Casimir bounds for a Heisenberg magnet on an infinite decorated chain of five sites per cell

Site i has spin sᵢ and spin vector Sᵢ (ħ = 1). H is the sum of h over all shifts of the site numbers by multiples of 5. Enclose the ground-state energy per cell, e₀, for
  (a) h = 3S₁·S₂ + 3S₂·S₃ − S₃·S₅ − S₄·S₅ + 2S₄·S₉, with spin 1/2 on sites 1, 3 and 4; 1 on sites 2 and 5
  (b) h = S₁·S₂ + S₂·S₃ + S₃·S₅ + S₄·S₅ + S₄·S₉, with spin 3/2 on sites 1, 2 and 5; 1/2 on sites 3 and 4
  (c) h = 3S₁·S₂ + 3S₂·S₃ + 2S₃·S₅ + S₄·S₅ + S₄·S₉, with all spins 3/2
  (d) h = S₁·S₂ + 3S₂·S₃ + 3S₃·S₅ + 3S₄·S₅ + 5S₄·S₉, with all spins 1/2

Bounds are rounded outwards (lower ones down, upper ones up). Percentages come from the rounded numbers as printed.

(a) Giving each term its own lowest eigenvalue, e₀ ≥ −17/2. Larger blocks can do better, and the addition of angular momenta solves some of them. Translates of a term count as the same term.

If the spins of two groups of sites add up to p ≥ q, the scalar product of their spin vectors is at least −q(p + 1). Allowing stars (a site with some of its neighbours), write h as the sum of the left sides in
  −S₃·S₅ ≥ −1/2
  −S₄·S₅ ≥ −1/2
  3S₂·(S₁ + S₃) ≥ −3·1·2 = −6
  S₉·(S₄ + S₁₄) ≥ −(1/2)·2 = −1
The shared terms add up: 1·2 = 2 for S₄·S₉. So e₀ ≥ −8.

For an upper bound, take the state, repeated every ten sites, with
  S₁ + S₃ (spin 1) and S₂ coupled to spin 0, with scalar product −2
  S₆ + S₈ (spin 1) and S₇ coupled to spin 0, with scalar product −2
  S₁₀ᶻ = 1, S₄ᶻ = −1/2, S₅ᶻ = −1, S₉ᶻ = 1/2
In a group of sites at its largest spin p, Sᵢ acts as sᵢ/p times the group's spin, and an inner bond gives sᵢsⱼ. A bond between separate factors of the state gives ⟨Sᵢᶻ⟩⟨Sⱼᶻ⟩. Two cells give e₀ ≤ [3·(−1) + 3·(−1) − (−1/2)·(−1) + 2·(−1/2)·(1/2) + 3·(−1) + 3·(−1) − 1/2 + 2·(1/2)·(−1/2)]/2 = −7.

Hence −8 ≤ e₀ ≤ −7, a gap of 14% of the trial energy's depth below the spectrum's mean (at 0).

(b) Term by term, e₀ ≥ −33/4.

Allowing stars, write h as the sum of the left sides in
  (1/2)S₃·S₅ ≥ −(1/2)·(1/2)·(5/2) = −5/8
  S₂·(S₁ + S₃) ≥ −(3/2)·3 = −9/2
  (1/2)S₉·(S₄ + S₁₀ + S₁₄) ≥ −(1/2)·(1/2)·(7/2) = −7/8
  (1/2)S₅·(S₃ + S₄) ≥ −(1/2)·1·(5/2) = −5/4
Here 1/2 + 1/2 = 1 for S₃·S₅, S₄·S₅; (1/2)·2 = 1 for S₄·S₉. So e₀ ≥ −29/4 = −7.25.

For an upper bound, take the state, repeated every ten sites, with
  S₅ and S₃ + S₄ (spin 1) coupled to spin 1/2 up, with scalar product −5/2 and ⟨S₃ᶻ⟩ = ⟨S₄ᶻ⟩ = −1/6, ⟨S₅ᶻ⟩ = 5/6
  S₈ + S₉ (spin 1) and S₁₀ coupled to spin 1/2 down, with scalar product −5/2 and ⟨S₈ᶻ⟩ = ⟨S₉ᶻ⟩ = 1/6, ⟨S₁₀ᶻ⟩ = −5/6
  the singlets S₁·S₂ = S₆·S₇ = −15/4
The moments follow from a rule: if spins p and q are coupled to total spin S with Sᶻ = S, the first has the mean z component [S(S+1) + p(p+1) − q(q+1)]/(2S + 2). Two cells give e₀ ≤ [−15/4 − 5/4 − 5/4 + (−1/6)·(1/6) − 15/4 − 5/4 − 5/4 + (1/6)·(−1/6)]/2 = −113/18 ≤ −6.2777.

Hence −7.25 ≤ e₀ ≤ −6.2777, a gap of 15% of the trial energy's depth below the spectrum's mean (at 0).

(c) Term by term, e₀ ≥ −75/2.

Allowing stars, write h as the sum of the left sides in
  (3/2)S₃·S₅ ≥ −(3/2)·(3/2)·(5/2) = −45/8
  3S₂·(S₁ + S₃) ≥ −3·(3/2)·4 = −18
  (1/2)S₉·(S₄ + S₁₀ + S₁₄) ≥ −(1/2)·(3/2)·(11/2) = −33/8
  (1/2)S₅·(S₃ + S₄) ≥ −(1/2)·(3/2)·4 = −3
Here 3/2 + 1/2 = 2 for S₃·S₅; (1/2)·2 = 1 for S₄·S₉; 1/2 + 1/2 = 1 for S₄·S₅. So e₀ ≥ −123/4 = −30.75.

For an upper bound, take the state, repeated every ten sites, with
  S₂ + S₅ (spin 3) and S₁ + S₃ (spin 3) coupled to spin 0, with scalar product −12
  S₇ + S₁₀ (spin 3) and S₆ + S₈ (spin 3) coupled to spin 0, with scalar product −12
  S₄ᶻ = −3/2, S₉ᶻ = 3/2
Two cells give e₀ ≤ [3·(−3) + 3·(−3) + 2·(−3) + (−3/2)·(3/2) + 3·(−3) + 3·(−3) + 2·(−3) + (3/2)·(−3/2)]/2 = −105/4 = −26.25.

Hence −30.75 ≤ e₀ ≤ −26.25, a gap of 17% of the trial energy's depth below the spectrum's mean (at 0).

(d) Term by term, e₀ ≥ −45/4.

Allowing stars, write h as the sum of the left sides in
  (1/2)S₃·S₅ ≥ −(1/2)·(1/2)·(3/2) = −3/8
  S₂·(S₁ + S₃) ≥ −1
  2S₃·(S₂ + S₅) ≥ −2·(1/2)·2 = −2
  (5/2)S₉·(S₄ + S₁₀ + S₁₄) ≥ −(5/2)·(1/2)·(5/2) = −25/8
  (1/2)S₅·(S₃ + S₄) ≥ −(1/2)·(1/2)·2 = −1/2
Here 1/2 + 2 + 1/2 = 3 for S₃·S₅; 1 + 2 = 3 for S₂·S₃; (5/2)·2 = 5 for S₄·S₉; 5/2 + 1/2 = 3 for S₄·S₅. So e₀ ≥ −7.

For an upper bound, take the state, repeated every ten sites, with
  S₂ + S₅ (spin 1) and S₁ + S₃ (spin 1) coupled to spin 0, with scalar product −2
  S₆ + S₈ (spin 1) and S₇ + S₁₀ (spin 1) coupled to spin 0, with scalar product −2
  the singlet S₄·S₉ = −3/4
Two cells give e₀ ≤ [−1/2 + 3·(−1/2) + 3·(−1/2) + 5·(−3/4) − 1/2 + 3·(−1/2) + 3·(−1/2)]/2 = −43/8 = −5.375.

Hence −7 ≤ e₀ ≤ −5.375, a gap of 30% of the trial energy's depth below the spectrum's mean (at 0).